Keeping one direction of a positive remainder for a quadratic-plus-quartic potential in three dimensions

(a) A particle in three dimensions has H = −∇² + V with V = 2r⁴ + r²/2 (ħ²/2m = 1). E₀ is its lowest energy with angular momentum ℓ = 3. Compare V with a solvable potential, then improve that bound by the Cauchy–Schwarz inequality.
(b) As in (a), with V = 2r⁴ + 2r².

Bounds are rounded outwards (lower ones down, upper ones up). Percentages come from the rounded numbers as printed.

(a) Writing ψ = r³Yf(r), with Y a spherical harmonic, makes f a radial function in 9 dimensions, with ∇²f = f″ + 8f′/r and weight r⁸.

With the harmonic potential V₀ = 9r², H₀ has levels eₙ = 3(4n + 9). It has φ = e^(−3r²/2) at energy e₀ = 27 and a gap Δ = 12 above it. The remainder P = V − V₀ + 289/32 is nonnegative,
  V − V₀ + 289/32 = 2r⁴ − 17r²/2 + 289/32 = 2(r² − 17/8)² ≥ 0
and dropping it gives E₀ ≥ 27 − 289/32 = 575/32.

Keep instead P ≥ |Pφ⟩⟨Pφ|/⟨P⟩ and H₀ ≥ e₀ + Δ(1 − |φ⟩⟨φ|). Their sum exceeds e₀ by at least the lower eigenvalue δ of a 2 × 2 matrix on the span of φ and Pφ, with trace Δ + ⟨P²⟩/⟨P⟩ and determinant Δ⟨P⟩. Averaging over the normalized φ², ⟨rⁿ⁺²⟩/⟨rⁿ⟩ = (n + 9)/6, so ⟨r²⟩ = 3/2, ⟨r⁴⟩ = 11/4, ⟨r⁶⟩ = 143/24 and ⟨r⁸⟩ = 715/48. Then
  ⟨P⟩ = ⟨2r⁴ − 17r²/2 + 289/32⟩ = 11/2 − 51/4 + 289/32 = 57/32
  ⟨P²⟩ = ⟨4r⁸ − 34r⁶ + 867r⁴/8 − 4913r²/32 + 83521/1024⟩ = 715/12 − 2431/12 + 9537/32 − 14739/64 + 83521/1024 = 6449/1024
  trace = 12 + (6449/1024)/(57/32) = 28337/1824 and determinant = 171/8
so E₀ ≥ 575/32 + δ = 575/32 + 28337/3648 − √((28337/3648)² − 171/8) > 19.494. From above, φ itself gives E₀ ≤ 575/32 + 57/32 = 79/4 = 19.75.

Take f = (1 + 3r²/2)φ with φ = e^(−15r²/8), so that f′/φ = −45r³/8 − 3r/4. Averaging over the normalized φ², ⟨rⁿ⁺²⟩/⟨rⁿ⟩ = 2(n + 9)/15, so ⟨r²⟩ = 6/5, ⟨r⁴⟩ = 44/25, ⟨r⁶⟩ = 1144/375 and ⟨r⁸⟩ = 2288/375. Then
  norm = ⟨9r⁴/4 + 3r² + 1⟩ = 99/25 + 18/5 + 1 = 214/25
  kinetic = ⟨2025r⁶/64 + 135r⁴/16 + 9r²/16⟩ = 3861/40 + 297/20 + 27/40 = 2241/20
  potential = ⟨9r⁸/2 + 57r⁶/8 + 7r⁴/2 + r²/2⟩ = 3432/125 + 2717/125 + 154/25 + 3/5 = 6994/125
and E₀ ≤ (2241/20 + 6994/125)/(214/25) = 84001/4280 < 19.627.

So 19.494 ≤ E₀ ≤ 19.627, a gap of 0.68% of the height above the bottom of the well. Numerically (uncertified) E₀ ≈ 19.6069. On the same scale the lower bounds 17.968 and 19.494 miss it by 8.4% and 0.58%, and the upper bounds 19.750 and 19.627 by 0.73% and 0.10%. The projection recovers 93% of what dropping P lost.

(b) With the harmonic potential V₀ = 9r², H₀ has levels eₙ = 3(4n + 9). It has φ = e^(−3r²/2) at energy e₀ = 27 and a gap Δ = 12 above it. The remainder P = V − V₀ + 49/8 is nonnegative,
  V − V₀ + 49/8 = 2r⁴ − 7r² + 49/8 = 2(r² − 7/4)² ≥ 0
and dropping it gives E₀ ≥ 27 − 49/8 = 167/8.

Averaging over the normalized φ², ⟨rⁿ⁺²⟩/⟨rⁿ⟩ = (n + 9)/6, so ⟨r²⟩ = 3/2, ⟨r⁴⟩ = 11/4, ⟨r⁶⟩ = 143/24 and ⟨r⁸⟩ = 715/48. Then
  ⟨P⟩ = ⟨2r⁴ − 7r² + 49/8⟩ = 11/2 − 21/2 + 49/8 = 9/8
  ⟨P²⟩ = ⟨4r⁸ − 28r⁶ + 147r⁴/2 − 343r²/4 + 2401/64⟩ = 715/12 − 1001/6 + 1617/8 − 1029/8 + 2401/64 = 241/64
  trace = 12 + (241/64)/(9/8) = 1105/72 and determinant = 27/2
so E₀ ≥ 167/8 + δ = 167/8 + 1105/144 − √((1105/144)² − 27/2) > 21.811. From above, φ itself gives E₀ ≤ 167/8 + 9/8 = 22.

Take f = (1 + r²)φ with φ = e^(−15r²/8), so that f′/φ = −15r³/4 − 7r/4. Averaging over the normalized φ², ⟨rⁿ⁺²⟩/⟨rⁿ⟩ = 2(n + 9)/15, so ⟨r²⟩ = 6/5, ⟨r⁴⟩ = 44/25, ⟨r⁶⟩ = 1144/375 and ⟨r⁸⟩ = 2288/375. Then
  norm = ⟨r⁴ + 2r² + 1⟩ = 44/25 + 12/5 + 1 = 129/25
  kinetic = ⟨225r⁶/16 + 105r⁴/8 + 49r²/16⟩ = 429/10 + 231/10 + 147/40 = 2787/40
  potential = ⟨2r⁸ + 6r⁶ + 6r⁴ + 2r²⟩ = 4576/375 + 2288/125 + 264/25 + 12/5 = 652/15
and E₀ ≤ (2787/40 + 652/15)/(129/25) = 67885/3096 < 21.927.

So 21.811 ≤ E₀ ≤ 21.927, a gap of 0.53% of the height above the bottom of the well. Numerically (uncertified) E₀ ≈ 21.9195. On the same scale the lower bounds 20.875 and 21.811 miss it by 4.8% and 0.49%, and the upper bounds 22.000 and 21.927 by 0.37% and 0.034%. The projection recovers 90% of what dropping P lost.